A lower bound from overlapping impurity models for a C₁₃H₁₃ radical with one hexagon in the Hubbard model

The molecule is C₁₃H₁₃, with the SMILES [CH2]C(=C)C=CC1=CC=CC(=C)C1=C. Its 13 carbons, numbered in that order, have one π orbital each, and the 13 bonds are 1–2–3, 4–5–…–11, 12–13, 2–4, 6–12 and 10–12. The Hamiltonian is H = −t Σ hᵢⱼ + U Σ nᵢ↑nᵢ↓, where hᵢⱼ = Σσ (c†ᵢσ cⱼσ + h.c.) hops along a bond. Here t = 1 and U = 1.5, so energies are in units of t.

We bound E₀, the lowest energy of this finite lattice model with 13 π electrons, by writing H as small impurity models plus free electrons.

Bounds are rounded outwards (lower ones down, upper ones up). Gaps and their percentages come from the printed numbers.

The Hückel levels are ±2.297, ±1.868, ±1.414, ±1.281, ±0.728, ±0.250 and 0, so 13 free electrons leave an open shell, with one in the orbital at 0. The best determinant found gives −11.089 and a matrix-product state of bond dimension 320 gives E₀ ≤ −11.598. The difference, 0.509, serves as the correlation energy.

Let P be the spin-summed density matrix of free electrons at a temperature τ. For τ = 0.3, the best of seven tried for single atoms, the chemical potential is 0.00 and the occupations, each rounded from its full value, are over 1.99 (×2), 1.98, 1.97, 1.84, 1.39, 1.00, 0.61, 0.16, 0.03, 0.02 and under 0.01 (×2). In P, atom i is tied to just one other orbital, its bath fᵢ ∝ Σ Pᵢⱼcⱼ over j ≠ i. Since 1.5n↑n↓ = 0.75(n − 1)² + 0.75(n − 1), we take from H, for each atom, the two-orbital piece 0.75(nᵢ − 1)² − vΣσ(c†ᵢσfᵢσ + h.c.), with fᵢ normalized. What remains has no interaction, and the lowest energies of all the parts add up to a lower bound, although the fᵢ overlap. A piece's lowest energy is 0.375 − √(0.140625 + 4v²). Below, fᵢ is row i of 100P, rounded and without its smallest entries, for the first of the equivalent atoms; v is tuned; and the slack is the piece's mean in the symmetry-averaged trial state less its bound.

atoms | fᵢ ∝ | v | energy ≥ | slack
1, 3 | 61c₂ − 16c₅ + 5c₇ − 3c₉ + 3c₁₂ | 0.15 | −0.1053 | 0.092
2 | 61c₁ + 61c₃ + 45c₄ − 8c₆ + 3c₁₃ | 0.86 | −1.3855 | 0.043
4 | 70c₅ + 45c₂ − 16c₇ − 11c₁₂ + 8c₉ | 0.29 | −0.3157 | 0.060
5 | 70c₄ + 51c₆ − 16c₁ − 16c₃ − 14c₁₃ − 10c₈ | 0.46 | −0.6185 | 0.037
6 | 57c₇ + 51c₅ + 46c₁₂ − 20c₉ − 8c₂ − 3c₁₁ | 0.38 | −0.4725 | 0.066
7 | 63c₈ + 57c₆ − 18c₁₀ − 16c₄ − 10c₁₃ + 5c₁ + 5c₃ | 0.29 | −0.3157 | 0.069
8 | 65c₉ + 63c₇ − 16c₁₂ − 14c₁₁ − 10c₅ | 0.43 | −0.5633 | 0.045
9 | 65c₈ + 52c₁₀ − 20c₆ + 8c₄ − 6c₁₃ − 3c₁ − 3c₃ | 0.27 | −0.2825 | 0.073
10 | 67c₁₁ + 52c₉ + 42c₁₂ − 18c₇ | 0.63 | −0.9397 | 0.039
11 | 67c₁₀ − 22c₁₃ − 14c₈ − 3c₆ | 0.19 | −0.1589 | 0.068
12 | 70c₁₃ + 46c₆ + 42c₁₀ − 16c₈ − 11c₄ + 3c₁ + 3c₃ | 0.8 | −1.2684 | 0.041
13 | 70c₁₂ − 22c₁₁ − 14c₅ − 10c₇ − 6c₉ + 3c₂ | 0.21 | −0.1881 | 0.063

The 13 pieces add up to at least −6.7194. H's one-body matrix less theirs has eigenvalues e = ±1.2963, ±0.8123, ±0.4839, ±0.3292, ±0.0102, ±0.0004 and 0, and the remainder is Σ e(n − 1) over those orbitals. With 13 electrons Σ e(n − 1) is at least −5.865, so E₀ ≥ −5.865 − 6.7194 = −12.5844. The 13 pieces' slacks add up to 0.788, which is 80% of the 0.9864 between this and the upper bound.

With P unrounded, τ sets how far the baths reach. A piece can also be a bond with its baths (orthogonalized to it and each other), any one-body terms and tuned shares of U. Each bound is found and verified in about 0.1 s for atoms and 0.8 s for bonds, and gaps are shares of the correlation energy.

τ | neighbours' share of Σ Pᵢⱼ², i ≠ j | E₀ ≥ from 13 atoms | gap | E₀ ≥ from 13 bonds | gap
0.1 | 86% | −12.943 | 264% | −11.895 | 58%
0.2 | 91% | −12.675 | 212% | −11.944 | 68%
0.3 | 93% | −12.576 | 192% | −11.931 | 65%
0.5 | 97% | −12.643 | 205% | −11.912 | 62%
0.7 | 98% | −12.788 | 234% | −11.930 | 65%
1 | 99% | −12.936 | 263% | −11.963 | 72%
2 | 99.9% | −13.108 | 297% | −12.039 | 87%

Without baths, the bounds and gaps are −15.677 (801%) for atoms, −14.341 (539%) for bonds, −13.165 (308%) for triples and −12.131 (105%) for connected sets of four. At best, −11.895 ≤ E₀ ≤ −11.598. At other U, the best of those temperatures give:

U | best determinant | E₀ ≤ | τ | E₀ ≥ from atoms | gap | τ | E₀ ≥ from bonds | gap
0.5 | −14.118 | −14.182 | 0.1 | −14.454 | 425% | 0.1 | −14.242 | 94%
1 | −12.571 | −12.824 | 0.2 | −13.465 | 253% | 0.1 | −12.980 | 62%
2 | −9.743 | −10.499 | 0.5 | −11.782 | 170% | 0.7 | −10.901 | 53%
4 | −6.000 | −7.233 | 1 | −9.152 | 156% | 1 | −7.791 | 45%
8 | −3.184 | −4.140 | 2 | −5.873 | 181% | 2 | −4.606 | 49%